Two strictly correlated electrons in a dot of 8 squares

In the continuous plane, the density ρ is constant on unit squares, listed with their lowest corners: A (1,0) 0.2, B (0,1) 0.5, C (1,1) 0.2, D (2,1) 0.1, E (0,2) 0.5, F (1,2) 0.2, G (2,2) 0.1, H (0,3) 0.2. Pairs at distance d repel with w = 1/d. V is the least mean repulsion of any plan, a joint distribution of the 2 positions with density ρ.

Bounds on V are rounded outwards (lower ones down, upper ones up). Gaps come from the printed numbers.

With ∫rρ = (2, 4) and ∫r²ρ ≈ 12.53, the mean d² of a pair is at most about 2(12.53 − 20/2) = 5.06, which would need a fixed centre of mass. As w is falling and convex in d², V ≥ 0.444.

A plan on cell centres becomes a continuous one, with the same distances, when all particles slide together across their cells. This one gives V ≤ 0.562:
probability | cells | d² | repulsion, rounded
0.2 | AE | 5 | 0.447
0.2 | BF | 2 | 0.707
0.1 | BG | 5 | 0.447
0.2 | BH | 4 | 0.500
0.2 | CE | 2 | 0.707
0.1 | DE | 5 | 0.447

For a lower bound, take any plan and round each coordinate up or down at random, independently and without bias, to a mesh of spacing h. That adds a variance of h²/6 on average, so if w″ ≤ κ the repulsion rises by at most κh²/6 for each pair and axis, or κh²/3 in all. Lowering 1/d to (3c² − d²)/(2c³) for d < c makes κ = 2/c³. Whatever the plan, each cell's weight goes equally to its corners, giving node occupations m. So for any potential u on the nodes, the rounded plan costs at least the mesh bound, Σmu + min(repulsion − Σu), minimized over all their configurations. For h = 1 and c = 2.2, with an optimal u rounded:
y = 0, x = 1, 2: m = 0.05, 0.05; u = 0.017, 0
y = 1, x = 0, 1, 2, 3: m = 0.125, 0.225, 0.125, 0.025; u = 0.131, 0.178, 0.084, 0
y = 2, x = 0, 1, 2, 3: m = 0.25, 0.35, 0.15, 0.05; u = 0.178, 0.272, 0.178, 0.017
y = 3, x = 0, 1, 2, 3: m = 0.175, 0.225, 0.075, 0.025; u = 0.131, 0.178, 0.084, 0
y = 4, x = 0, 1: m = 0.05, 0.05; u = 0, 0.017
Rounded down, Σmu is 0.3051 and the minimum is 0.1378, with particles at (1, 2) and (1, 2).

Finer meshes, with upper bounds from sliding plans across cells of side h (the best of which stands for V in gap/V), give
h | nodes | c | mesh bound | κh²/3, rounded up | V ≥ | V ≤ | gap/V | time
1 | 16 | 2.2 | 0.442 | 0.063 | 0.379 | 0.562 | 36% | 0.01 s
1/2 | 47 | 1.9 | 0.483 | 0.025 | 0.458 | 0.519 | 12% | 0.01 s
1/3 | 94 | 1.8 | 0.4928 | 0.0128 | 0.4800 | 0.5088 | 5.7% | 0.02 s
1/4 | 157 | 1.8 | 0.4945 | 0.0072 | 0.4873 | 0.5053 | 3.6% | 0.04 s
1/6 | 331 | 1.8 | 0.4960 | 0.0032 | 0.4928 | 0.5031 | 2.1% | 0.1 s
1/8 | 569 | 1.7 | 0.4991 | 0.0022 | 0.4969 | 0.5023 | 1.1% | 0.4 s

Averages over the finest plan (uncertified):
one electron in | its partner's position | distance
A, around (1.5, 0.5) | (0.7, 2.5) | 2.1
B, around (0.5, 1.5) | (1.4, 2.9) | 2.0
C, around (1.5, 1.5) | (0.2, 2.8) | 1.9
D, around (2.5, 1.5) | (0.4, 2.1) | 2.2
E, around (0.5, 2.5) | (1.6, 1.1) | 2.0
F, around (1.5, 2.5) | (0.3, 1.4) | 1.8
G, around (2.5, 2.5) | (0.5, 1.8) | 2.2
H, around (0.5, 3.5) | (0.9, 1.6) | 2.0